Closed-form bounds for an acyclic C₁₃H₁₅ radical in the Hubbard model

The molecule is C₁₃H₁₅, with the SMILES [CH2]C(=C)C=CC=C(C=C)C=CC=C. Its 13 carbons, numbered in that order, have one π orbital each, and the 12 bonds are 1–2–3, 4–5–6–7–8–9, 10–11–12–13, 2–4 and 7–10. The Hamiltonian is H = −t Σ hᵢⱼ + U Σ nᵢ↑nᵢ↓, where hᵢⱼ = Σσ (c†ᵢσ cⱼσ + h.c.) hops along a bond. Here t = 1 and U = 6, so energies are in units of t.

We bracket E₀, the lowest energy of this finite lattice model with 13 π electrons, from the bond graph and its spectrum. Working figures are rounded, while bounds come from interval arithmetic.

Bounds are rounded outwards (lower ones down, upper ones up), and working figures to the nearest. Gaps and percentages come from the printed bounds, and a percentage after “at least” is rounded down.

The graph is bipartite, with the seven atoms 1, 3, 4, 6, 8, 10 and 12 on one sublattice and six on the other, so by Lieb's theorem the ground state has spin 1/2. Its adjacency matrix A has one zero eigenvalue, and the others are ±x, where y = x² solves y⁶ − 12y⁵ + 53y⁴ − 106y³ + 95y² − 32y + 2 = 0. So x = 2.0928, 1.8478, 1.5137, 1.1176, 0.7654 and 0.2825. Dropping the repulsion gives E₀ ≥ −2Σx ≥ −15.240.

Langer and Mattis's bound splits H − 19.5 by spin, into two copies of Tσ + 1.5Σsᵢ(nᵢσ − ½), where Tσ is one spin's hopping and sᵢ = 2nᵢ,−σ − 1 = ±1 is conserved. With s the diagonal matrix of those signs, each is at least −½tr√(A² + 2.25 − 1.5(As + sA)). Changing sign on one sublattice reverses only the last term, so by concavity it can be dropped:
E₀ ≥ 19.5 − tr√(A² + 2.25) ≈ 19.5 − 2(2.5748 + 2.3800 + 2.1310 + 1.8706 + 1.6840 + 1.5264) − 1.5 = −6.3336, and the certified bound is E₀ ≥ −6.334.

Counting closed walks avoids the eigenvalues. From tr A² = 24, Jensen's inequality gives E₀ ≥ 19.5 − 13√(24/13 + 2.25) ≥ −6.811. The graph has 12 bonds, 13 two-bond paths, 12 three-bond paths and two three-armed stars, so tr A⁴ = 2×12 + 4×13 = 76 and tr A⁶ = 2×12 + 12×13 + 6×12 + 12×2 = 276. The Gauss rule with these moments of y = x² has nodes at the roots of 103y² − 441y + 212, 0.552 and 3.730, with weights 7.705 and 5.295. It can only overestimate √(y + 2.25), whose fourth derivative is negative, so E₀ ≥ −6.346, which recovers 97% of the 0.477 that Jensen lost.

For upper bounds, let the two spins fill the negative levels of −A with opposite staggered potentials ±Δ. At Δ = 2.7, with ω = √(x² + Δ²), each eigenvalue ±x contributes −x²/ω to the hopping energy and Δ/ω to the total staggered moment.

x | eigenvalues | ω | x²/ω | Δ/ω
2.0928 | 2 | 3.4161 | 1.2821 | 0.7904
1.8478 | 2 | 3.2718 | 1.0436 | 0.8252
1.5137 | 2 | 3.0954 | 0.7402 | 0.8723
1.1176 | 2 | 2.9222 | 0.4274 | 0.9240
0.7654 | 2 | 2.8064 | 0.2088 | 0.9621
0.2825 | 2 | 2.7147 | 0.0294 | 0.9946
0.0000 | 1 | 2.7000 | 0.0000 | 1.0000

The hopping energy is −7.4630, and the moment per atom is m = 0.90286. Each atom's double occupancy is (1 − mᵢ²)/4, and uneven moments only lower the total, so this spin-density wave's repulsion is at most 19.5(1 − m²) ≈ 3.6045, and E₀ ≤ −3.858. A self-consistent unrestricted determinant reaches −3.879, with |n↑ − n↓| = 0.95 (1, 3), 0.94 (9, 13), 0.89 (4, 5, 6, 8, 10, 11, 12) and 0.84 (2, 7) on the atoms in brackets.

A product of singlets puts the two-electron ground state on 2–3, 4–5, 6–7, 8–9, 10–11 and 12–13 (3 − √13 = −0.6056 each), and leaves one electron on atom 1. The other six bonds average to zero, so E₀ ≤ −3.633.

With the unrestricted determinant, −6.334 ≤ E₀ ≤ −3.879, a gap of 63% of that state's binding energy from separate atoms. A matrix-product state of bond dimension 200 reaches −5.064, so at least 48% of that gap is on the upper side. Redoing the closed-form constructions at other U gives:

U | E₀ ≥ | ≤ spin-density wave | ≤ product of singlets | gap to the best of these
0.5 | −13.853 | −13.625 | −10.593 | 1.7%
1 | −12.669 | −12.032 | −9.369 | 5.3%
2 | −10.746 | −9.122 | −7.416 | 18%
4 | −8.066 | −5.542 | −4.970 | 46%
8 | −5.157 | −2.939 | −2.832 | 75%
16 | −2.867 | −1.492 | −1.477 | 92%